The best order of 8 unequal screened charges in a linear harmonic trap

8 classical particles move on the x axis: 3 of kind A (charge q = 2, trap energy x²), 1 of kind B (charge q = 3, trap energy 1.5x²), 3 of kind C (charge q = 6, trap energy 3x²) and 1 of kind D (charge q = 9, trap energy 4.5x²). A pair at distance r adds qq′ exp(−r)/r. Find the order in the ground state, and enclose its energy E₀.

Bounds, including the cost of other orders, are rounded outwards (lower ones down, upper ones up), and the closest rival's energy down and its slack up. Percentages come from the printed bounds.

Clusters first. Write each trap energy as kx²/2. The k total 36, so Lagrange's identity bounds the trap energy below by Σ_pairs kk′r²/72, and each pair can be minimized alone.
pair | number | energy | best r | minimum
AA | 3 | (1/18)r² + 4 exp(−r)/r | 2.289 | 0.4682
AB | 3 | (1/12)r² + 6 exp(−r)/r | 2.289 | 0.7023
AC | 9 | (1/6)r² + 12 exp(−r)/r | 2.289 | 1.4047
AD | 3 | (1/4)r² + 18 exp(−r)/r | 2.289 | 2.1070
BC | 3 | (1/4)r² + 18 exp(−r)/r | 2.289 | 2.1070
BD | 1 | (3/8)r² + 27 exp(−r)/r | 2.289 | 3.1605
CC | 3 | (1/2)r² + 36 exp(−r)/r | 2.289 | 4.2140
CD | 3 | (3/4)r² + 54 exp(−r)/r | 2.289 | 6.3210
So E₀ ≥ 63.56. The sum of a triple's three such pair energies has the minimum (certified as below) AAA 1.845 (×1), ABA 2.372 (×3), ACA 3.858 (×9), ADA 5.298 (×3), ACB 5.051 (×9), ADB 6.866 (×3), ACC 8.539 (×9), ADC 11.494 (×9), BCC 10.614 (×3), BDC 14.010 (×3), CCC 16.605 (×1), CDC 21.348 (×3). Each pair lies in 6 triples, and dividing the total by 6 gives E₀ ≥ 76.74. The 70 clusters of 4, divided by 15, give 89.55. The 56 clusters of 5, divided by 20, give 100.66.

In a fixed order each pair energy is convex in x′ − x, so it lies above its tangent at trial positions, a constant force qq′ e⁻ʳ(1 + r)/r². The particles then decouple. With G the net force on one from the others, minimizing kx²/2 − Gx gives E ≥ E_trial − Σ (kx − G)²/(2k) for that whole order. Take AACCDCBA at −3.688, −2.893, −1.925, −0.797, 0.425, 1.695, 2.737, 3.644. For each later particle, a row gives the distance, the pair energy and the force on that particle.
A₁ | 0.795, 2.2721, 5.13 | 1.763, 1.1675, 1.83 | 2.891, 0.2305, 0.31 | 4.113, 0.0716, 0.089 | 5.383, 0.0102, 0.012 | 6.425, 0.0015, 0.002 | 7.332, 0.0004, 0.0004
A₂ | 0.968, 4.7088, 9.573 | 2.096, 0.7039, 1.04 | 3.318, 0.1965, 0.256 | 4.588, 0.0266, 0.032 | 5.63, 0.0038, 0.005 | 6.537, 0.0009, 0.001
C₃ | 1.128, 10.3302, 19.488 | 2.35, 2.1915, 3.124 | 3.62, 0.2663, 0.34 | 4.662, 0.0365, 0.044 | 5.569, 0.0082, 0.01
C₄ | 1.222, 13.0201, 23.675 | 2.492, 1.1953, 1.675 | 3.534, 0.1487, 0.191 | 4.441, 0.0318, 0.039
D₅ | 1.27, 11.9409, 21.343 | 2.312, 1.1569, 1.657 | 3.219, 0.2236, 0.293
C₆ | 1.042, 6.0935, 11.941 | 1.949, 0.8769, 1.327
B₇ | 0.907, 2.6708, 5.615
particle | G | kx | slack
A₁ | −7.3734 | −7.376 | 1.7×10⁻⁶
A₂ | −5.777 | −5.786 | 2.0×10⁻⁵
C₃ | −11.603 | −11.55 | 0.00023
C₄ | −4.742 | −4.782 | 0.00013
D₅ | 3.851 | 3.825 | 3.8×10⁻⁵
C₆ | 10.134 | 10.17 | 0.00011
B₇ | 8.225 | 8.211 | 3.3×10⁻⁵
A₈ | 7.2854 | 7.288 | 1.7×10⁻⁶
The rows' pair energies sum to 3.7538 + 5.6405 + 12.8327 + 14.3959 + 13.3214 + 6.9704 + 2.6708, and the trap adds 68.9407. The minimum for AACCDCBA is therefore in [128.5256, 128.5263].

trial for AACCDCBA | lower | upper | gap/E₀
equal spacing 1 from −3.6, matched to the equilibrium | 62 | 136 | 58%
equilibrium rounded to 0.1 | 126.4 | 128.7 | 1.8%
equilibrium rounded to 0.01 | 128.37 | 128.54 | 0.13%
equilibrium rounded to 0.001 | 128.52567 | 128.52625 | 0.00045%
Measured from the final upper bound, the cluster bounds leave 51%, 40%, 30% and 22%.

The closest rival, AACDCCBA, taken at −3.66, −2.86, −1.89, −0.6, 0.62, 1.73, 2.77, 3.67, has the unbalanced forces 0.03, −0.123, 0.192, −0.011, −0.121, 0.198, −0.196, 0.061, so it can't go below its energy less its slack, 128.631 − 0.019 = 128.612. Certifying all 560 orders (up to reflection) at their equilibria, in interval arithmetic, took 1.0 s. The table has the lowest 14 and the highest two.
rank | order | spacings | E, at least
1 | AACCDCBA | 0.79, 0.97, 1.13, 1.22, 1.27, 1.04, 0.91 | 128.52621
2 | AACDCCBA | 0.80, 0.97, 1.29, 1.22, 1.11, 1.04, 0.90 | 128.630
3 | AACCDCAB | 0.79, 0.97, 1.13, 1.22, 1.27, 0.93, 0.83 | 129.117
4 | AACDCCAB | 0.80, 0.97, 1.29, 1.22, 1.11, 0.92, 0.83 | 129.227
5 | AABCDCCA | 0.78, 0.75, 0.96, 1.24, 1.24, 1.18, 1.15 | 129.279
6 | AAACDCCB | 0.77, 0.65, 0.88, 1.25, 1.23, 1.16, 1.18 | 129.59
7 | ABACDCCA | 0.89, 0.72, 0.85, 1.23, 1.24, 1.18, 1.15 | 129.60
8 | AACCCDBA | 0.79, 0.96, 1.12, 1.07, 1.24, 1.20, 0.92 | 129.62
9 | AABDCCCA | 0.78, 0.76, 1.11, 1.22, 1.08, 1.18, 1.15 | 129.82
10 | AABCCDCA | 0.78, 0.75, 0.95, 1.08, 1.22, 1.35, 1.16 | 129.86
11 | AACCDBCA | 0.79, 0.97, 1.13, 1.22, 1.04, 0.96, 1.15 | 129.88
12 | AADCCCBA | 0.81, 1.13, 1.25, 1.06, 1.10, 1.03, 0.90 | 129.95
13 | AAACCDCB | 0.77, 0.65, 0.87, 1.09, 1.22, 1.32, 1.19 | 129.96
14 | ABCCDACA | 0.90, 1.03, 1.11, 1.21, 0.96, 0.87, 1.15 | 130.03
559 | CCAAABCD | 1.22, 0.75, 0.49, 0.48, 0.55, 0.83, 1.30 | 145.66
560 | CCBAAACD | 1.23, 0.85, 0.56, 0.48, 0.48, 0.74, 1.30 | 145.74
The first equilibrium's energy is at most 128.52622. So 128.52621 ≤ E₀ ≤ 128.52622, and the ground state is AACCDCBA. Any inequivalent order costs at least 0.10 more, about 0.078% of E₀.